Young-diagram inequalities for an SU(3) strip with four sites, one triangle, one pentagon and one pendant site per cell

For each n ∈ ℤ, the sites aₙ, bₙ, cₙ and dₙ have three states (colours), P swaps two sites, and

H = Σₙ [2 [P(aₙ, bₙ) + P(bₙ, cₙ)] + P(aₙ, dₙ) + P(dₙ, aₙ₊₁) + P(bₙ, bₙ₊₁) + P(dₙ, dₙ₊₁)].

Bound the ground-state energy per cell, e, in exact rationals.

Bounds and percentage ranges are rounded outwards (lower ends down, upper ends up), but values after ≈ are rounded to the nearest. The gap and percentages come from the printed bounds.

Averaged over n, let x = ⟨P(aₙ, bₙ)⟩, y = ⟨P(aₙ, dₙ) + P(dₙ, aₙ₊₁)⟩/2, z = ⟨P(bₙ, cₙ)⟩, u = ⟨P(bₙ, bₙ₊₁)⟩ and v = ⟨P(dₙ, dₙ₊₁)⟩, so that e = 2x + 2y + 2z + u + v. A block here is two groups of sites, with one coupling inside each and one between them. The sum P(A) of all swaps in a group equals Σ(column − row) over the boxes of its Young diagram, which has at most three rows and is written by row lengths. The swaps across are P(A; B) = P(A ∪ B) − P(A) − P(B), and α⊗β → γ gives the diagrams of A, B and A ∪ B. A block's lowest level, averaged over its images under the lattice's symmetries, is a linear inequality on the means, and a linear program combines these.

Single bonds give x ≥ −1, y ≥ −1, z ≥ −1, u ≥ −1 and v ≥ −1, so e ≥ −2 − 2 − 2 − 1 − 1 = −8. Such blocks of three gain nothing in x, y, z, u and v alone.

Blocks of four sites:
- P(d₁, b₂, d₂; a₂) is least for [21]⊗[1] → [211], at −2 − 0 = −2, so x + 2y ≥ −2 (the last optimum had −3).
- P(a₁, c₁, b₂; b₁) is least for [21]⊗[1] → [211], at −2 − 0 = −2, so x + z + u ≥ −2 (was −3).
- P(d₁, a₂, d₃; d₂) is least for [21]⊗[1] → [211], at −2 − 0 = −2, so y + 2v ≥ −2 (was −3).
Then e = (1/4)x + (3/4)(x + 2y) + (x + z + u) + (1/2)(y + 2v) + z ≥ −1/4 − 3/2 − 2 − 1 − 1 = −23/4 = −5.75. An optimal point is x = −1, y = −1/2, z = −1, u = 0, v = −3/4.

Blocks of five sites:
- P(d₁, a₂, a₃, d₃; d₂) is least for [22]⊗[1] → [221], at −2 − 0 = −2, tied with [31]⊗[1] → [311], so y + v ≥ −1 (was −5/4).
Then e = (1/2)x + (1/2)(x + 2y) + (x + z + u) + (y + v) + z ≥ −1/2 − 1 − 2 − 1 − 1 = −11/2 = −5.5. An optimal point is x = −1, y = −1/2, z = −1, u = 0, v = −1/2. Such blocks of six gain nothing in x, y, z, u and v alone.

Bring in the uncoupled p = ⟨P(aₙ, cₙ)⟩, which must cancel in the end:
- P(d₁, b₂, c₂, d₂; a₂) is least for [22]⊗[1] → [221], at −2 − 0 = −2, tied with [31]⊗[1] → [311], so x + 2y + p ≥ −2.
- P(b₁, a₂, c₂, b₃; b₂) is least for [22]⊗[1] → [221], at −2 − 0 = −2, tied with [31]⊗[1] → [311], so x + z + 2u ≥ −2.
- 2P(a₁, c₁; b₁) − P(a₁, c₁) is least for [11]⊗[1] → [111], at 2(−3 + 1) − (−1) = −3, tied with [2]⊗[1] → [21], so 2x + 2z − p ≥ −3.
Then e = (1/2)(x + 2y + p) + (1/2)(x + z + 2u) + (1/2)(2x + 2z − p) + (y + v) + (1/2)z ≥ −1 − 1 − 3/2 − 1 − 1/2 = −5. An optimal point is x = −1, y = 0, z = −1, u = 0, v = −1, p = −1.

All two-group blocks of up to six among nine consecutive sites (ordered a₁, b₁, c₁, d₁, a₂, …), with 23 unknowns, stay at −5. The uncoupled p was picked with hindsight, by trying subsets of the means in this program's certificate.

From above, take products of antisymmetrized blocks. A swap is −1 inside one, and between blocks its mean is the chance of equal colours. Periods of 1, 2 and 3 cells were searched.
- Single sites, repeated every two cells: give colour 1 to a₁, c₁, a₂, c₂, colour 2 to b₁, d₁ and colour 3 to b₂, d₂. Then x = 0, y = 0, z = 0, u = 0 and v = 0, so e ≤ 0.
- Pairs, repeated every three cells: antisymmetrize b₁c₁ in colours {1, 2}, d₁a₂ in colours {1, 2}, b₂c₂ in colours {1, 3}, a₃d₃ in colours {1, 2} and b₃c₃ in colours {2, 3}; give colour 3 to a₁, d₂. Then x = (0 + 2×1/4)/3 = 1/6, y = (−2×1 + 4×0)/6 = −1/3, z = −1, u = 1/4 and v = (2×0 + 1/2)/3 = 1/6, so e ≤ −23/12 ≈ −1.9167.
- Up to three sites, repeated every three cells: antisymmetrize a₁b₁c₁ in a singlet, d₁d₂d₃ in a singlet, a₂b₂c₂ in a singlet and a₃b₃c₃ in a singlet. Then x = −1, y = 1/3, z = −1, u = 1/3 and v = (−2×1 + 1/3)/3 = −5/9, so e ≤ −32/9 ≈ −3.5556.

Numerically, weighted clusters of 9 sites certify e ≥ −4.632 (0.4 s for the best cluster tried), and a matrix-product state of bond dimension 32 certifies e ≤ −4.187 (7 s). The gap between the rational bounds −5 and −32/9 is 1.44, about 21% of the best upper bound's depth below the infinite-temperature energy of 8/3. By the numerical bounds, the rational lower bound's own error is 25 to 57% of that gap.

The matrix-product state has x = −0.803, y = −0.189, z = −0.958, u = 0.187, v = −0.474 and p = −0.672 (uncertified).

With coupling J on the y, u and v bonds, e = 2x + 2Jy + 2z + Ju + Jv. Keep to coupled pairs. Other blocks then matter too:
- 2P(d₁, d₂; a₂) − P(d₁, d₂) is least for [11]⊗[1] → [111], at 2(−3 + 1) − (−1) = −3, tied with [2]⊗[1] → [21], so 4y − v ≥ −3.

J | optimal x, y, z, u, v | e ≥
0 to 2 | −1, −1/2, −1, 0, −1/2 | −4 − (3/2)J
2 to 4 | −2/5, −4/5, −1, −3/10, −1/5 | −14/5 − (21/10)J
4 to 8 | 0, −4/5, 0, −1, −1/5 | −(14/5)J